Three proposed lower bounds for three attracting masses, 2, 3 and 3

In the 3D continuum (ħ = 1), three particles with masses 2, 3 and 3 have
H = p₁²/4 + p₂²/6 + p₃²/6 − 2/r₁₂ − 3/r₁₃ − 5/r₂₃.
E is the bottom of the spectrum at zero total momentum, with no exchange symmetry imposed.
Test these claims.
(a) The local energy of exp(−1.2r₁₂ − 1.8r₁₃ − 15r₂₃/4) is at least its value for a large triangle, where the 1/r terms vanish and no cosine exceeds 1: E ≥ (−2.4 − 5.4 − 75/4 − 4.32 − 6 − 9)/4.
(b) Replace each −g/r by its tangent in r², −3g/(2d) + gr²/(2d³), with g/d³ = 10mᵢmⱼ. All six modes then have frequency √80, so E ≥ 3√80 − 1.5·(240^(1/3) + 540^(1/3) + 2250^(1/3)).
(c) Give the pairs 5/8, 5/8 and 3/4 of their own relative kinetic energy, which divides their ground states by those numbers: E ≥ −2.4/(5/8) − 5.4/(5/8) − (75/4)/(3/4).

Final and intermediate bounds are rounded outwards (lower ones down, upper ones up) unless marked otherwise, with their coefficients rounded in the safe direction. Gaps come from the printed bounds.

1. A trial state. Any state's mean energy bounds E from above. Put r₁₂ = x + y, r₁₃ = x + z, r₂₃ = y + z, with volume r₁₂r₁₃r₂₃ dx dy dz. For the weight exp(−αx − βy − γz), let Π = αβγ. In units of 1/Π³, the overlap (the integral of 1) is 2(α + β + γ)(αβ + αγ + βγ) − 4Π, and the integral of 1/r₁₂ is 2α²β² + (α + β + γ)Π. By parts, ψ = e^(−F) has ⟨p²⟩ = ⟨∇²F⟩/2. Take ψ = exp(−3r₁₂/2 − 3r₁₃/2 − 7r₂₃/2).
ψ² has (α, β, γ) = (6, 10, 10), Π = 600 and overlap 2·26·220 − 4·600 = 9040. 1/r₁₂ gives 2·60² + 15600 = 22800, 1/r₁₃ gives 2·60² + 15600 = 22800 and 1/r₂₃ gives 2·100² + 15600 = 35600.
Then p₁² gives (3/2)·22800 + (3/2)·22800 = 68400, p₂² gives (3/2)·22800 + (7/2)·35600 = 158800 and p₃² gives (3/2)·22800 + (7/2)·35600 = 158800. The kinetic energy is (1/4)·68400 + (1/6)·158800 + (1/6)·158800 = 210100/3 and the net attraction is 2·22800 + 3·22800 + 5·35600 = 292000.
Multiplying the exponents by λ gives ⟨H⟩ ≤ 7.7471λ² − 32.300λ. At λ ≈ 2.085, E ≤ −32.300²/(4·7.7471) ≤ −33.66.

2. A bound that holds. Each of these momenta is conjugate to its pair's separation, and is squared using p₁ + p₂ + p₃ = 0:
k₁₂ = 3p₁/4 − p₂/4, k₁₂² = 3p₁²/4 + p₂²/4 − 3p₃²/16
k₁₃ = 0.8p₁ − p₃/5, k₁₃² = 0.8p₁² − 0.16p₂² + p₃²/5
k₂₃ = 0.53p₂ − 0.47p₃, k₂₃² = −0.2491p₁² + 0.53p₂² + 0.47p₃²
The kinetic energy is at least 0.167k₁₂² + 0.253k₁₃² + 0.312k₂₃², term by term:
p₁²: (3/4)·0.167 + 0.8·0.253 − 0.2491·0.312 ≤ 1/4
p₂²: (1/4)·0.167 − 0.16·0.253 + 0.53·0.312 ≤ 1/6
p₃²: −(3/16)·0.167 + 0.2·0.253 + 0.47·0.312 ≤ 1/6
As ak² − g/r ≥ −g²/(4a), E ≥ −(4/0.167 + 9/0.253 + 25/0.312)/4 ≥ −34.92.

3. The claims.
(a) comes to −11.47 (rounded down), and is false: the trial state lies at least 22.19 below it. Those exponents are half the cusp values, so −1/r₁₂ − 3/(2r₁₃) − 5/(2r₂₃) is left over and the local energy has no lower bound.
(b) comes to −14.36 (rounded down), and is false: the trial state lies at least 19.3 below it. −1/r is concave in r², so its tangents lie above it, and the number is an upper bound.
(c) comes to −37.48, and is sound. At zero total momentum the pairs' kinetic energies add up to the total with the weights (mᵢ + mⱼ)/8, which are 5/8, 5/8 and 3/4.

Result: −34.92 ≤ E ≤ −33.66. Relative to the trial state's total binding, 33.66, the gaps are 3.7% (shared kinetic energy) and 11.3% (claim (c)).